Ising chain of seven spins with a mode that reaches three spins

With Pauli matrices X, Y, Z, and no cut-off on the quanta, whose energy is the unit,
H = h + a†a + gV(a + a†), g = 0.6,
h = X₁ + X₂ + X₃ + X₄ + X₅ + X₆ + X₇ − 0.5(Z₁Z₂ + Z₂Z₃ + Z₃Z₄ + Z₄Z₅ + Z₅Z₆ + Z₆Z₇),
V = Z₁ + Z₃ + Z₄.
Enclose the lowest energy E.

Bounds are rounded outwards (lower ones down, upper ones up). Gaps come from the printed numbers.

h has the lowest level −7.379. With |A|² = A†A, dropping |a + gV|² leaves h − 0.36V² ≥ −9.353, where
V² = 3 + 2(Z₁Z₃ + Z₁Z₄ + Z₃Z₄).
The bound ignores the commutators
C = [h, V] = −2i(Y₁ + Y₃ + Y₄),
D = [V, C] = −4(X₁ + X₃ + X₄),
C†C = 12 + 8(Y₁Y₃ + Y₁Y₄ + Y₃Y₄).

Eigenstates have ⟨[H, Va]⟩ = ⟨(C − V)a − gV²⟩ = 0. Adding cg times this and its adjoint turns the square into |a + g(1 − c)V − gcC|², and leaves h − g²[(1 + c²)V² − c(1 − c)D + c²C†C]. Its lowest level, a lower bound on E for any c, is at least −9.238 at c = 0.05, −9.168 at 0.1, −9.143 at 0.15, −9.166 at 0.2 and −9.291 at 0.25 (near the best of eleven values tried, 50 ms in all). For c = 0.15 the operator is
h − 0.3681V² + 0.0459D − 0.0081C†C = −1.2015 + 0.8164(X₁ + X₃ + X₄) + X₂ + X₅ + X₆ + X₇ − 0.5(Z₁Z₂ + Z₂Z₃ + Z₄Z₅ + Z₅Z₆ + Z₆Z₇) − 0.0648(Y₁Y₃ + Y₁Y₄ + Y₃Y₄) − 0.7362(Z₁Z₃ + Z₁Z₄) − 1.2362Z₃Z₄.

The adiabatic bound works with the coordinate q = (a + a†)/2 instead. The zero-point energy of an oscillator of frequency κ gives a†a ≥ (1 − κ²)q² − (1 − κ)/2, and what is left can be minimized at each q. The lowest level of h + 1.2qV is concave in q, so it lies above its chords, and its slope is at most 3.6 in size. At q = 0, ±0.4, …, ±2.4 it is at least −7.38, −7.909, −8.968, −10.2, −11.508, −12.858, −14.232. With κ = 0.1 the worst piece is −6.108 − 3.375q + 0.99q² − 0.45, at q ≈ 1.705, so E ≥ −9.435. A finer and wider grid gives −9.432 at κ = 0.1, and a coherent state at q = 1.7 gives E ≤ −8.952.

Ritz gives −7.912 with 1 quantum, −8.275 with 2, −8.735 with 4, −8.973 with 8 and −8.9844137 with 16. From below, E ≥ x if every 128×128 pivot Fₙ = h + n − x − (n + 1)g²VFₙ₊₁⁻¹V is positive, where a completed square shows Fₙ ≥ n/2 for large n. With that and Ritz at 28 quanta, E is in [−8.9844140, −8.9844139] (0.6 s). Relative to the shift from h's level (≈ 1.61) the gaps are 23% (square), 9.9% (commutator) and 28% (adiabatic).

uncertified means | h | V² | D | C†C
lowest level at c = 0 | −6.82 | 7.02 | 7.63 | 5.73
at c = 0.15 | −6.54 | 7.69 | 6.15 | 6.42
Ritz state, with ⟨a†a⟩ ≈ 2.7 | −6.20 | 8.04 | 4.66 | 11.79

As g varies, with the lower bounds on the left:
g | square | commutator (c) | adiabatic (κ) | E | coherent state
0.15 | −7.467 | −7.438 (0.25) | −7.448 (0.88) | [−7.417, −7.416] | −7.379
0.3 | −7.757 | −7.647 (0.25) | −7.683 (0.5) | [−7.556, −7.555] | −7.379
0.45 | −8.341 | −8.138 (0.2) | −8.283 (0.2) | [−7.955, −7.954] | −7.830
0.6 | −9.353 | −9.143 (0.15) | −9.432 (0.1) | [−8.985, −8.984] | −8.952
0.9 | −12.919 | −12.815 (0.05) | −13.225 (0.05) | [−12.740, −12.739] | −12.729
1.2 | −18.389 | −18.330 (0.03) | −18.790 (0) | [−18.293, −18.292] | −18.283